Density-matrix bounds for CO₂⁻ as O1–C–O2 bends, (7e, 7o)

The model geometry is C2v, with these bond lengths in Å: each C–O 1.24. Angle: O1–C–O2 135°. From there the angle O1–C–O2 is set to θ = 90°, 105°, 120°, 135°, 150°, 165° and 180°. At each point H is the Coulomb Hamiltonian of 7 electrons in the 7 natural orbitals of a ²A₁ CASSCF/STO-3G solution, with 8 inner orbitals (4 a₁, 1 b₁, 3 b₂) kept full. This finite model is defined by its integrals in double precision, and its lower bounds say nothing about the continuum.

Orbitals at 135° (C2v labels; main atomic weights):
1 (a₁): σ(C–O); O 2p 58%, C 2s 40%
2 (b₂): σ(C–O); O 2p 65%, C 2p 34%
3 (a₂): nonbonding π; O 2p 100%
4 (a₁): in-plane π*(C–O); C 2p 46%, O 2p 36%
5 (b₁): π*(C–O); C 2p 56%, O 2p 44%
6 (a₁): σ*(C–O); C 2s 35%, O 2p 32%, C 2p 23%
7 (b₂): σ*(C–O); C 2p 56%, O 2p 28%

E(θ) is H's lowest doublet eigenvalue, in millihartree (mEh) from −184.847 hartree. The correlation energy will mean its depth below Φ, the high-spin determinant of these orbitals with most weight in that state. How do the lower bounds hold up along this path, and what do they prove about its shape?

Energy bounds are rounded outwards (lower ones down, upper ones up). The gaps and percentages that follow come from the printed numbers.

⟨H⟩ is linear in the one- and two-electron density matrices (the moments), so its minimum under conditions that every state obeys is a lower bound, here certified in interval arithmetic. The minimizing moments are called the optimum. With annihilators a, occupations n = a†a and their total N, ⟨B†B⟩ ≥ 0 for any linear combination B of monomials aa (D), a†a† (Q) or a†a (G). For aaa (T1) or a†aa (T2), the three-electron terms cancel in ⟨B†B + BB†⟩ ≥ 0. With S_z = S = 1/2, the sum rules are ⟨X(N↑ − 4)⟩ = ⟨X(N↓ − 3)⟩ = ⟨XS₊⟩ = 0 for X = 1 or a†a.

Full CI gives the trial state Ψ (²A₁), which is numerically exact, so the gaps below are the lower bounds' own slack.
θ | natural occupations | weight of Φ | correlation energy | E ≤
90° | 1.98 1.96 1.92 1.02 0.08 0.03 0.01 | 0.93 | 87.9 | 101.415
105° | 1.98 1.97 1.93 1.02 0.07 0.02 0.01 | 0.94 | 82.4 | −21.522
120° | 1.99 1.97 1.94 1.01 0.07 0.02 0.01 | 0.95 | 78.4 | −68.755
135° | 1.99 1.98 1.94 1.00 0.06 0.02 0.01 | 0.95 | 78.0 | −78.046
150° | 1.99 1.98 1.94 1.00 0.06 0.03 0.01 | 0.95 | 80.4 | −64.795
165° | 1.98 1.97 1.94 1.00 0.06 0.04 0.01 | 0.95 | 82.0 | −36.873
180° | 1.98 1.97 1.94 1.00 0.06 0.04 0.01 | 0.95 | 80.8 | −16.433

Lower bounds, with each gap as a share of the correlation energy:
θ | DQ | DQG | DQG+T1 | DQG+T1+T2
90° | −163 (301%) | 88.27 (15%) | 95.65 (6.6%) | 100.767 (0.74%)
105° | −253 (281%) | −32.81 (14%) | −26.04 (5.5%) | −21.965 (0.54%)
120° | −297 (291%) | −79.42 (14%) | −72.59 (4.9%) | −69.107 (0.45%)
135° | −332 (326%) | −87.87 (13%) | −81.39 (4.3%) | −78.382 (0.43%)
150° | −348 (352%) | −73.97 (11%) | −68.14 (4.2%) | −65.163 (0.46%)
165° | −322 (348%) | −46.73 (12%) | −40.58 (4.5%) | −37.308 (0.53%)
180° | −258 (299%) | −26.47 (12%) | −20.07 (4.5%) | −16.892 (0.57%)
mean seconds | 0.1 | 0.3 | 0.6 | 3.6

Next is the DQG optimum, uncertified. An eigenvalue is the least value of a condition's mean square over B with coefficients of norm 1 (– if above −10⁻⁵).
θ | DQG gap | largest difference from Ψ's occupations | T1 eigenvalue | T2 eigenvalue | gap closed by T1
90° | 13.145 | 0.034 | −0.012 | −0.018 | 56%
105° | 11.288 | 0.020 | −0.0095 | −0.015 | 60%
120° | 10.665 | 0.016 | −0.0066 | −0.012 | 64%
135° | 9.824 | 0.013 | −0.0053 | −0.0086 | 66%
150° | 9.175 | 0.014 | −0.0060 | −0.0082 | 64%
165° | 9.857 | 0.017 | −0.0081 | −0.010 | 62%
180° | 10.037 | 0.015 | −0.0080 | −0.011 | 64%

At 90°, where the DQG gap is largest in mEh, Ψ has the leading weights |2221000⟩ 0.927, |2201200⟩ 0.023, |2112100⟩ 0.020 (digits are occupations of that point's natural orbitals, in order). The DQG optimum violates T1, for example on orbitals 1 [σ(C–O)], 3 [nonbonding π] and 5 [π*(C–O)]. Take B₁ = a₃↓a₃↑a₁↓ and B₂ = a₅↓a₅↑a₁↓ (braces are anticommutators).
rounded mean of | Ψ | DQG
{B₁†, B₁} = n₁↓n₃↑n₃↓ + (1−n₁↓)(1−n₃↑)(1−n₃↓) = 1 − n₁↓ − n₃↑ − n₃↓ + n₁↓n₃↑ + n₁↓n₃↓ + n₃↑n₃↓ | 0.937 | 0.921
{B₂†, B₂} = n₁↓n₅↑n₅↓ + (1−n₁↓)(1−n₅↑)(1−n₅↓) | 0.033 | 0.021
{B₁†, B₂} = [n₁↓ + (1−n₁↓)]a†₃↑a†₃↓a₅↓a₅↑ = a†₃↑a†₃↓a₅↓a₅↑ | −0.148 | −0.162
In the last column the cross term's size exceeds the Cauchy–Schwarz limit √(0.921×0.021) = 0.139. For B = B₁ + 5B₂, ⟨B†B + BB†⟩ = 0.921 + 25×0.021 − 10×0.162 = −0.174, against 0.282 in Ψ. Alone, this 2×2 block gives E ≥ 88.47, closing 1.5% of the gap.

That optimum also violates T2, for example on orbitals 1 [σ(C–O)], 3 [nonbonding π] and 5 [π*(C–O)]. Take B₁ = a†₅↑a₃↓a₁↓ and B₂ = a†₃↑a₅↓a₁↓.
rounded mean of | Ψ | DQG
{B₁†, B₁} = n₁↓n₃↓(1−n₅↑) + (1−n₁↓)(1−n₃↓)n₅↑ = n₅↑ + n₁↓n₃↓ − n₁↓n₅↑ − n₃↓n₅↑ | 0.937 | 0.922
{B₂†, B₂} = n₁↓(1−n₃↑)n₅↓ + (1−n₁↓)n₃↑(1−n₅↓) | 0.033 | 0.022
{B₁†, B₂} = −[n₁↓ + (1−n₁↓)]a†₃↑a†₃↓a₅↓a₅↑ = −a†₃↑a†₃↓a₅↓a₅↑ | 0.148 | 0.162
In the last column the cross term's size exceeds the Cauchy–Schwarz limit √(0.922×0.022) = 0.142. For B = B₁ − 5B₂, ⟨B†B + BB†⟩ = 0.922 + 25×0.022 − 10×0.162 = −0.148, against 0.282 in Ψ. Alone, this 2×2 block gives E ≥ 88.42, closing 1.1% of the gap.

At 135°, Ψ has the leading weights |2221000⟩ 0.951, |2201200⟩ 0.023, |2111110⟩ 0.0085. The DQG optimum violates T1, for example on orbitals 1, 2 [σ(C–O)], 3 [nonbonding π], 5 [π*(C–O)] and 6 [σ*(C–O)]. Take B₁ = a₃↑a₂↓a₁↓ and B₂ = a₆↓a₅↑a₁↓.
rounded mean of | Ψ | DQG
{B₁†, B₁} = n₁↓n₂↓n₃↑ + (1−n₁↓)(1−n₂↓)(1−n₃↑) = 1 − n₁↓ − n₂↓ − n₃↑ + n₁↓n₂↓ + n₁↓n₃↑ + n₂↓n₃↑ | 0.9563 | 0.9590
{B₂†, B₂} = n₁↓n₅↑n₆↓ + (1−n₁↓)(1−n₅↑)(1−n₆↓) | 0.0045 | 0.0017
{B₁†, B₂} = [n₁↓ + (1−n₁↓)]a†₂↓a†₃↑a₆↓a₅↑ = a†₂↓a†₃↑a₆↓a₅↑ | 0.0502 | 0.0663
In the last column the cross term's size exceeds the Cauchy–Schwarz limit √(0.9590×0.0017) = 0.0404. For B = B₁ − 10B₂, ⟨B†B + BB†⟩ = 0.9590 + 100×0.0017 − 20×0.0663 = −0.1970, against 0.4023 in Ψ. Alone, this 2×2 block gives E ≥ −87.82, closing 0.5% of the gap.

That optimum also violates T2, for example on orbitals 2 [σ(C–O)], 3 [nonbonding π], 5 [π*(C–O)] and 6, 7 [σ*(C–O)]. Take B₁ = a†₅↑a₇↑a₆↑ and B₂ = a†₃↑a₇↑a₂↑.
rounded mean of | Ψ | DQG
{B₁†, B₁} = (1−n₅↑)n₆↑n₇↑ + n₅↑(1−n₆↑)(1−n₇↑) = n₅↑ − n₅↑n₆↑ − n₅↑n₇↑ + n₆↑n₇↑ | 0.0283 | 0.0379
{B₂†, B₂} = n₂↑(1−n₃↑)n₇↑ + (1−n₂↑)n₃↑(1−n₇↑) | 0.0064 | 0.0027
{B₁†, B₂} = [n₇↑ + (1−n₇↑)]a†₃↑a†₆↑a₅↑a₂↑ = a†₃↑a†₆↑a₅↑a₂↑ | −0.0108 | −0.0135
In the last column the cross term's size exceeds the Cauchy–Schwarz limit √(0.0379×0.0027) = 0.0101. For B = B₁ + 3B₂, ⟨B†B + BB†⟩ = 0.0379 + 9×0.0027 − 6×0.0135 = −0.0188, against 0.0211 in Ψ. Alone, this 2×2 block gives E ≥ −87.84, closing 0.3% of the gap.

At 180°, Ψ has the leading weights |2221000⟩ 0.948, |2201200⟩ 0.019, |2111110⟩ 0.014. The DQG optimum violates T1, for example on orbitals 1 [σ(C–O)], 3 [nonbonding π] and 5 [π*(C–O)]. Take B₁ = a₅↓a₁↓a₁↑ and B₂ = a₅↓a₃↓a₃↑.
rounded mean of | Ψ | DQG
{B₁†, B₁} = n₁↑n₁↓n₅↓ + (1−n₁↑)(1−n₁↓)(1−n₅↓) = 1 − n₁↑ − n₁↓ − n₅↓ + n₁↑n₁↓ + n₁↑n₅↓ + n₁↓n₅↓ | 0.0291 | 0.0294
{B₂†, B₂} = n₃↑n₃↓n₅↓ + (1−n₃↑)(1−n₃↓)(1−n₅↓) | 0.0009 | −0.0003
{B₁†, B₂} = [n₅↓ + (1−n₅↓)]a†₁↑a†₁↓a₃↓a₃↑ = a†₁↑a†₁↓a₃↓a₃↑ | 0.0044 | 0.0107
The last column's −0.0003 for B₂ is already impossible, and the cross term makes it worse. For B = B₁ − 2B₂, ⟨B†B + BB†⟩ = 0.0294 − 4×0.0003 − 4×0.0107 = −0.0146, against 0.0151 in Ψ. Alone, this 2×2 block, the better of two tried, gives E ≥ −26.06, closing 4.1% of the gap.

One point's lower bound and another's upper bound enclose E(180°) − E(135°), which the trial energies put at 61.613.
conditions | at least | at most | width over that
DQG | −26.47 − (−78.046) = 51.576 | −16.433 − (−87.87) = 71.437 | 32%
DQG+T1 | −20.07 − (−78.046) = 57.976 | −16.433 − (−81.39) = 64.957 | 11%
DQG+T1+T2 | −16.892 − (−78.046) = 61.154 | −16.433 − (−78.382) = 61.949 | 1.3%
DQG+T1 proves that 135° is the lowest of these points in this orbital space, whereas DQG cannot rule out 120°.